Ising dimerized zigzag chain, with J₁, J₂, J₃, J₄, J₅, J₆ and h

Each cell of an infinite dimerized zigzag chain has spins a and b, each ±1. A prime marks a spin of the previous cell, and a double prime one of the cell before that. The energy is the sum over cells of w = J₁ab + J₂ab′ + J₃(aa′ + bb′) + J₄ba′ + J₅(aa″ + bb″) + J₆(abb′ + aa′b′) − h(a + b). Bound the least energy per cell, E₀, over all sequences, for (J₁, J₂, J₃, J₄, J₅, J₆, h) = (1, −3, 2, 2, 2, 2, 3), (1, 2, 3, 2, 2, −1, 4) and (−8, 1, 4, 8, 6, 6, 8).

Write a cell (a, b) as U = ++, X = +−, Y = −+ or D = −−. A sequence is a walk v → v′ on 16 states, the last two cells, and w(x) is the cost of appending x. For any function u, u(v′) − u(v) telescopes, so E₀ ≥ min [w + u(v′) − u(v)] over all steps. Any cycle's mean cost is an upper bound, and the best u reaches the minimum mean cycle.

For (1, −3, 2, 2, 2, 2, 3), no step is cheaper than appending X to YY, so E₀ ≥ −1 − 3 − 4 + 2 − 4 − 4 = −14. Let fₖ(v) = min [w + fₖ₋₁(v′)], with f₀ = 0, be the least cost of k steps from v.

v | w(U) | w(X) | w(Y) | w(D) | f₁ | f₂ | f₃ | f₄
UU | 6 | −6 | 0 | 0 | −6 | −10 | −20 | −32
UX | 0 | 4 | −2 | −2 | −2 | −12 | −26 | −36
UY | −6 | −10 | 4 | 12 | −10 | −16 | −18 | −32
UD | −4 | 8 | −6 | 2 | −6 | −20 | −30 | −32
XU | 2 | −2 | −4 | 4 | −4 | −14 | −20 | −28
XX | −4 | 8 | −6 | 2 | −6 | −16 | −26 | −32
XY | −10 | −6 | 0 | 16 | −10 | −20 | −22 | −32
XD | −8 | 12 | −10 | 6 | −10 | −24 | −34 | −36
YU | 2 | −10 | 4 | 4 | −10 | −12 | −22 | −36
YX | −4 | 0 | 2 | 2 | −4 | −8 | −22 | −32
YY | −10 | −14 | 8 | 16 | −14 | −20 | −22 | −36
YD | −8 | 4 | −2 | 6 | −8 | −16 | −26 | −28
DU | −2 | −6 | 0 | 8 | −6 | −10 | −18 | −32
DX | −8 | 4 | −2 | 6 | −8 | −12 | −22 | −28
DY | −14 | −10 | 4 | 20 | −14 | −24 | −26 | −36
DD | −12 | 8 | −6 | 10 | −12 | −20 | −30 | −32

Cutting the walk into free pieces of k steps gives E₀ ≥ min fₖ/k = −14, −12, −34/3, −9. Karp's algorithm finds the cycle (UXDY), which gives E₀ ≤ −9, leaving gaps of 26%, 16%, 12%, 0. Gaps are relative to the full range of the energy per cell, from the minimum to the maximum mean cycle, 19. Take u = min [fₖ + 9k] over k = 0 to 4. Then no excess Δ = w + u(v′) − u(v) + 9 is negative:

v | u | Δ(U) | Δ(X) | Δ(Y) | Δ(D)
UU | 0 | 15 | 3 | 8 | 6
UX | 0 | 9 | 13 | 5 | 0
UY | −1 | 3 | 0 | 9 | 22
UD | −3 | 8 | 20 | 0 | 11
XU | 0 | 11 | 7 | 4 | 10
XX | 0 | 5 | 17 | 1 | 4
XY | −2 | 0 | 5 | 6 | 27
XD | −7 | 8 | 28 | 0 | 19
YU | −1 | 12 | 0 | 13 | 11
YX | 0 | 5 | 9 | 9 | 4
YY | −5 | 3 | 0 | 17 | 30
YD | 0 | 1 | 13 | 1 | 12
DU | 0 | 7 | 3 | 8 | 14
DX | 0 | 1 | 13 | 5 | 8
DY | −6 | 0 | 5 | 14 | 35
DD | −3 | 0 | 20 | 0 | 19

Δ vanishes along DY → YU → UX → XD → DY, which repeats (UXDY), so E₀ = J₂ − J₄ − 2J₅ = −9. No other cycle ties. A cheapest fault, …(UXDY) UXYUXDY (UXDY)…, pays 5 on UX → XY. Now vary h ≥ 0 alone. As E₀ is concave, certificates at the crossings and limits (not shown) prove the whole table.

a ground state | E₀ | range
(UXDY) | −9 | 0 ≤ h ≤ 11/2
(UXY) | (−16 − 2h)/3 | 11/2 ≤ h ≤ 10
(UXUY) | −2 − h | 10 ≤ h ≤ 14
(U) | 12 − 2h | h ≥ 14

For (1, 2, 3, 2, 2, −1, 4), no step is cheaper than appending U to DD, so E₀ ≥ 1 − 2 − 6 − 2 − 4 − 8 = −21.

v | w(U) | w(X) | w(Y) | w(D) | f₁ | f₂ | f₃ | f₄
UU | 5 | −1 | 1 | −5 | −5 | −18 | −21 | −28
UX | −1 | 1 | −5 | 5 | −5 | −12 | −17 | −26
UY | −3 | −1 | 1 | 3 | −3 | −14 | −17 | −24
UD | −13 | −3 | −1 | 17 | −13 | −16 | −23 | −34
XU | 1 | 3 | −3 | −1 | −3 | −14 | −17 | −24
XX | −5 | 5 | −9 | 9 | −9 | −16 | −21 | −30
XY | −7 | 3 | −3 | 7 | −7 | −12 | −21 | −24
XD | −17 | 1 | −5 | 21 | −17 | −20 | −27 | −38
YU | 1 | −5 | 5 | −1 | −5 | −14 | −17 | −24
YX | −5 | −3 | −1 | 9 | −5 | −12 | −19 | −24
YY | −7 | −5 | 5 | 7 | −7 | −12 | −21 | −24
YD | −17 | −7 | 3 | 21 | −17 | −20 | −27 | −38
DU | −3 | −1 | 1 | 3 | −3 | −10 | −21 | −24
DX | −9 | 1 | −5 | 13 | −9 | −12 | −23 | −26
DY | −11 | −1 | 1 | 11 | −11 | −16 | −25 | −28
DD | −21 | −3 | −1 | 25 | −21 | −24 | −31 | −42

So E₀ ≥ min fₖ/k = −21, −12, −31/3, −21/2. Karp's algorithm finds the cycle (UUD), which gives E₀ ≤ −7, leaving gaps of 44%, 16%, 10%, 11%. Gaps are relative to the full range, 32. Take u = min [fₖ + 7k] over k = 0 to 4. Then no excess Δ = w + u(v′) − u(v) + 7 is negative:

v | u | Δ(U) | Δ(X) | Δ(Y) | Δ(D)
UU | −4 | 12 | 10 | 12 | 0
UX | 0 | 6 | 6 | 2 | 2
UY | 0 | 4 | 6 | 8 | 0
UD | −6 | 0 | 8 | 8 | 16
XU | 0 | 4 | 10 | 4 | 0
XX | −2 | 4 | 12 | 0 | 8
XY | 0 | 0 | 10 | 4 | 4
XD | −10 | 0 | 16 | 8 | 24
YU | 0 | 4 | 2 | 12 | 0
YX | 0 | 2 | 2 | 6 | 6
YY | 0 | 0 | 2 | 12 | 4
YD | −10 | 0 | 8 | 16 | 24
DU | 0 | 0 | 6 | 8 | 4
DX | −2 | 0 | 8 | 4 | 12
DY | −4 | 0 | 10 | 12 | 12
DD | −14 | 0 | 16 | 16 | 32

Δ vanishes along UD → DU → UU → UD, which repeats (UUD), so E₀ = (3J₁ − J₂ − 2J₃ − J₄ − 2J₅ + 2J₆ − 2h)/3 = −7. No other cycle ties. A cheapest fault, …(UUD) UD (UUD)…, pays 4 on DU → UD. Now vary J₃ alone.

a ground state | E₀ | range
(U) | 2J₃ − 1 | J₃ ≤ −3
(UXXYY) | (2J₃ − 29)/5 | −3 ≤ J₃ ≤ 3/4
(UUD) | (−15 − 2J₃)/3 | 3/4 ≤ J₃ ≤ 9/2
(UD) | 1 − 2J₃ | J₃ ≥ 9/2

For (−8, 1, 4, 8, 6, 6, 8), no step is cheaper than appending U to DD, so E₀ ≥ −8 − 1 − 8 − 8 − 12 − 16 = −53.

v | w(U) | w(X) | w(Y) | w(D) | f₁ | f₂ | f₃ | f₄
UU | 17 | 1 | 3 | −21 | −21 | −50 | −73 | −80
UX | −17 | 7 | 21 | −11 | −17 | −52 | −65 | −80
UY | −19 | −3 | 7 | 15 | −19 | −32 | −57 | −82
UD | −29 | 27 | 1 | 1 | −29 | −52 | −59 | −86
XU | 5 | 13 | −9 | −9 | −9 | −38 | −61 | −68
XX | −29 | 19 | 9 | 1 | −29 | −40 | −67 | −90
XY | −31 | 9 | −5 | 27 | −31 | −42 | −69 | −94
XD | −41 | 39 | −11 | 13 | −41 | −54 | −69 | −98
YU | 5 | −11 | 15 | −9 | −11 | −38 | −63 | −76
YX | −29 | −5 | 33 | 1 | −29 | −40 | −67 | −90
YY | −31 | −15 | 19 | 27 | −31 | −44 | −69 | −94
YD | −41 | 15 | 13 | 13 | −41 | −48 | −69 | −98
DU | −7 | 1 | 3 | 3 | −7 | −28 | −57 | −80
DX | −41 | 7 | 21 | 13 | −41 | −50 | −79 | −102
DY | −43 | −3 | 7 | 39 | −43 | −54 | −81 | −106
DD | −53 | 27 | 1 | 25 | −53 | −60 | −81 | −110

So E₀ ≥ min fₖ/k = −53, −30, −27, −55/2. Karp's algorithm finds the cycle (UUDD), which gives E₀ ≤ −20, leaving gaps of 72%, 22%, 15%, 16%. Gaps are relative to the full range, 46. Take u = min [fₖ + 20k] over k = 0 to 4. Then no excess Δ = w + u(v′) − u(v) + 20 is negative:

v | u | Δ(U) | Δ(X) | Δ(Y) | Δ(D)
UU | −13 | 37 | 22 | 34 | 0
UX | −12 | 14 | 29 | 39 | 0
UY | −2 | 0 | 9 | 15 | 16
UD | −12 | 3 | 37 | 7 | 0
XU | −1 | 13 | 22 | 10 | 0
XX | −10 | 0 | 39 | 25 | 10
XY | −14 | 0 | 33 | 15 | 40
XD | −21 | 0 | 58 | 4 | 21
YU | −3 | 15 | 0 | 36 | 2
YX | −10 | 0 | 15 | 49 | 10
YY | −14 | 0 | 9 | 39 | 40
YD | −21 | 0 | 34 | 28 | 21
DU | 0 | 0 | 9 | 21 | 11
DX | −22 | 0 | 39 | 49 | 34
DY | −26 | 0 | 33 | 39 | 64
DD | −33 | 0 | 58 | 28 | 45

Δ vanishes along DD → DU → UU → UD → DD, which repeats (UUDD), so E₀ = J₁ − 2J₅ = −20. No other cycle ties. A cheapest fault, …(UUDD) UUDUUDD (UUDD)…, pays 3 on UD → DU. Now vary J₃ alone.

a ground state | E₀ | range
(U) | 9 + 2J₃ | J₃ ≤ −17
(UXXUYY) | (2J₃ − 41)/3 | −17 ≤ J₃ ≤ −19/2
(UUDD) | −20 | −19/2 ≤ J₃ ≤ 11/2
(UUD) | (−49 − 2J₃)/3 | 11/2 ≤ J₃ ≤ 17/2
(UD) | −5 − 2J₃ | J₃ ≥ 17/2